Casimir bounds for Fe₈ as a doubly bridged double cubane

All 8 sites are Fe³⁺ (s = 5/2). H = Σ J Sᵢ·Sⱼ over 14 bonds (model values, cm⁻¹):
J = 50 on 1–2, 1–3, 1–4, 2–3, 2–4, 3–4, 3–6, 4–5, 5–6, 5–7, 5–8, 6–7, 6–8, 7–8
Bound E₀, the lowest of its 1,679,616 energies, by splitting H into solvable pieces.

Bounds are rounded outwards (lower ones down, upper ones up). Gaps come from the printed bounds.

If H is a sum of pieces, E₀ is at least the sum of their lowest eigenvalues. S(A) sums the spins on the sites A, so S(A)² = Σ s(s+1) + 2Σ Sᵢ·Sⱼ. Two such spins of sizes a and b, coupled to c (written a ⊗ b → c), have S(A)·S(B) = [c(c+1) − a(a+1) − b(b+1)]/2. Images are under the 16 symmetries generated by (7 8), (3 4)(5 6), (1 2) and (1 7)(2 8)(3 5)(4 6).

Minimizing each bond, E₀ ≥ −14×50×(5/2)×(5/2 + 1) = −6125. That would need S₃·S(1,2,4,6) = −4×8.75 = −35, below its minimum −27.5.

A star is a site with some of its neighbours. A linear program shares the couplings among stars:
  25 S₃·S(1,2,4,6) ≥ −25×(5/2)×(10 + 1) = −687.5; likewise S₄·S(1,2,3,5), S₅·S(4,6,7,8) and S₆·S(3,5,7,8)
  25 S₁·S(2,3,4) ≥ −25×(5/2)×(15/2 + 1) = −531.25; likewise S₂·S(1,3,4), S₇·S(5,6,8) and S₈·S(5,6,7)
Pairs in several pieces get their full J: 2×25 = 50 on 1–2, 1–3, 3–4, 3–6 (and pairs equivalent by symmetry). So E₀ ≥ −4×687.5 − 4×531.25 = −4875. No weights do better: ⟨Sᵢ·Sⱼ⟩ = −8.75 on 1–2, 3–4, 5–6, 7–8; −6.25 on 1–3, 1–4, 2–3, 2–4, 3–6, 4–5, 5–7, 5–8, 6–7, 6–8 obeys all such inequalities at this energy. But it makes S(1,2,3,4)² = 35 + 2×(−2×8.75 − 4×6.25) = −50, below its minimum 0.

Adding triangles and tetrahedra:
  25 S(1,2,3,4)² ≥ 0; likewise S(5,6,7,8)²
  50 S₃·S₆ ≥ −50×(5/2)×(5/2 + 1) = −437.5; likewise S₄·S₅
Subtract the squares' s(s+1) terms, 200×8.75 = 1750. So E₀ ≥ −2×437.5 − 1750 = −2625. Bicliques such as S(1,2)·S(3,4) gain nothing.

S(A)², S(B)² and S(A)·S(B) commute, so mixed pieces are solvable too, bonded or not:
  25 S₃·S(1,2,4,6) + 6.25 S(1,2,4,6)² is least at 5/2 ⊗ 5 → 5/2: 25×(−15) + 6.25×30 = −187.5 [4 images]
  −12.5 S₃·S(5,7,8) + 6.25 S(5,7,8)² is least at 5/2 ⊗ 5/2 → 5: −12.5×6.25 + 6.25×8.75 = −23.4375 [4 images]
Pairs in several pieces get their full J: 4×12.5 = 50 on 1–2; 25 + 2×12.5 = 50 on 1–3; 12.5 − 12.5 = 0 on 1–5; 2×25 = 50 on 3–4, 3–6; 2×12.5 − 2×12.5 = 0 on 3–5 (and pairs equivalent by symmetry). Subtract the squares' s(s+1) terms, 175×8.75 = 1531.25. So E₀ ≥ −4×187.5 − 4×23.4375 − 1531.25 = −2375.

Any state's mean energy bounds E₀ from above. A collinear state with 2, 3, 5, 7 down frustrates 1–4, 2–3, 5–7, 6–8 and gives −10×312.5 + 4×312.5 = −1875. In a coupled state Sᵢ acts as gᵢS(A) (projection theorem), with g = 1 at first. Joining A to B adds the energy K times the product S(A)·S(B), where K = Σ J gᵢgⱼ over the bonds between them:
  Align S(3,5) to 5: g = 1/2.
  Align S(4,6) to 5: g = 1/2.
  S₇ with S₈, 5/2 ⊗ 5/2 → 0: product (0 − 8.75 − 8.75)/2 = −8.75, K = 50, energy −437.5.
  S₁ with S₂, 5/2 ⊗ 5/2 → 0: product (0 − 8.75 − 8.75)/2 = −8.75, K = 50, energy −437.5.
  S(3,5) with S(4,6), 5 ⊗ 5 → 0: product (0 − 30 − 30)/2 = −30, K = 4×50×(1/2)×(1/2) = 50, energy −1500.
So E₀ ≤ −2×437.5 − 1500 = −2375, with S = 0.

method | certified E₀ | relative gap to −2375.0
14 bonds | ≥ −6125.0 | 158%
+ 60 stars | ≥ −4875.0 | 105%
+ 10 triangles and tetrahedra | ≥ −2625.0 | 11%
+ 7 bicliques | ≥ −2625.0 | 11%
8 pieces as above | ≥ −2375.0 | 0
SDP, ⟨O†O⟩ ≥ 0 for O linear in the spins (7 moments, <0.1 s) | ≥ −2625.1 | 11%
SDP, O quadratic (67 moments, <0.1 s) | ≥ −2375.001 | <0.001%
collinear | ≤ −1875.0 | 21%
coupled | ≤ −2375.0 | 0

The bounds meet: E₀ = −2375 cm⁻¹ exactly, and the coupled state minimizes every piece of the last split at once.